A spin-4 Bose gas with collision energies 6, 3, 0, 1, 6: bounds for all particle numbers

N bosons of spin f = 4 share one spatial mode, so each has 9 states. With n_F the number of pairs of total spin F = 0, 2, 4, 6, 8,
H = 6 n₀ + 3 n₂ + n₆ + 6 n₈.
Bound the ground-state energy E_N for every N, and the energy per pair e = lim 2E_N/N².

Bounds are rounded outwards (lower ones down, upper ones up). Pair fractions are rounded to sum to 1.

The energy per pair is linear in the fractions x_F of pairs with each F, and any condensate bounds it from above. In one Zeeman state the x_F are squared Clebsch–Gordan coefficients, and the energies are about 6 for |4⟩, 3.667 for |3⟩, 2.839 for |2⟩, 3.211 for |1⟩ and 3.586 for |0⟩. The lowest has x = (0, 0, 45/143, 14/55, 28/65). Among all superpositions of two Zeeman states, the following have the two lowest interior minima. The state √p |4⟩ + √(1 − p) |−2⟩ has 6 p² + (406/143) (1 − p)² + (556/429) p(1 − p), which is at most 2.203 at p = 235/809. The state √p |4⟩ + √(1 − p) |−1⟩ has 6 p² + (9643/3003) (1 − p)² + (548/429) p(1 − p), which is at most 2.378 at p = 309/953. Varying all 9 amplitudes gives e ≤ 2.173, with x ≈ (0, 0.0462, 0.4262, 0.2263, 0.3013).

For k = 1, …, 8, the rank-k multipole's square, N + 2 Σ R_k(F) n_F with the 6j symbol R_k(F) = 9{4 4 F; 4 4 k}, isn't negative. So G_k = Σ R_k(F) x_F ≥ −1/(N − 1), which tends to 0. Minimizing over the x_F under such conditions bounds e from below. Start from e ≥ 0 at x₄ = 1, and each time impose the violated one that gains most. Bounds come from the unrounded minima.
1. G₁ = (−20 x₀ − 17 x₂ − 10 x₄ + x₆ + 16 x₈)/20 is −0.5 there. Imposing G₁ ≥ 0 gives e ≥ 0.909, at x₄ = 1/11 and x₆ = 10/11. In its place, G₂ (which was −0.15) would give 0.619, G₅ (which was −0.29) would give 0.407 and G₄ (which was −0.23) would give 0.393.
2. G₂ = (1540 x₀ + 883 x₂ − 230 x₄ − 791 x₆ + 784 x₈)/1540 is −37/77 there. Imposing G₂ ≥ 0 gives e ≥ 2.059, at x₄ = 224/429, x₆ = 16/99 and x₈ = 37/117. In its place, G₃ (which was −0.097) would give 1.188.
3. G₅ = (−572 x₀ + 247 x₂ − 166 x₄ + 241 x₆ + 16 x₈)/572 is −0.0746 there. Imposing G₅ ≥ 0 gives e ≥ 2.172, at x₂ ≈ 0.046, x₄ ≈ 0.426, x₆ ≈ 0.226 and x₈ ≈ 0.302. In its place, G₄ (which was −0.033) would give 2.127.
All 8 now hold. As Σ x_F = 1,
6 x₀ + 3 x₂ + x₆ + 6 x₈ = 19574/9009 + (180/77) G₁ + (440/117) G₂ + (32/21) G₅ + (3932/1001) x₀,
so for every N, (19574/9009) N(N − 1) − (68668/9009) N ≤ 2E_N ≤ 2.173 N(N − 1).

Before rounding, the two sides agree within 10⁻⁵, so no condensate beats the best one found by more than that, while the mean over all pair states is 136/45. Unrounded, the best condensate has G₁ ≈ 0, G₂ ≈ 0, G₃ ≈ 0.23, G₄ ≈ 0.0047, G₅ ≈ 0, G₆ ≈ 0.18, G₇ ≈ 0.19, G₈ ≈ 0.067.

At finite N, the bounds on E_N are:
N | ≥ (same certificate) | ≥ (linear program at this N) | ≤ (diagonalization) | ≤ (condensate)
6 | 9.7 | 13.4 | 19.4 | 32.6
8 | 30.3 | 34.4 | 44.8 | 60.9
9 | 43.9 | 48.0 | 58.6 | 78.3
12 | 97.6 | 101.1 | 117.4 | 143.5
16 | 199.7 | 200.7 | 226.7 | 260.8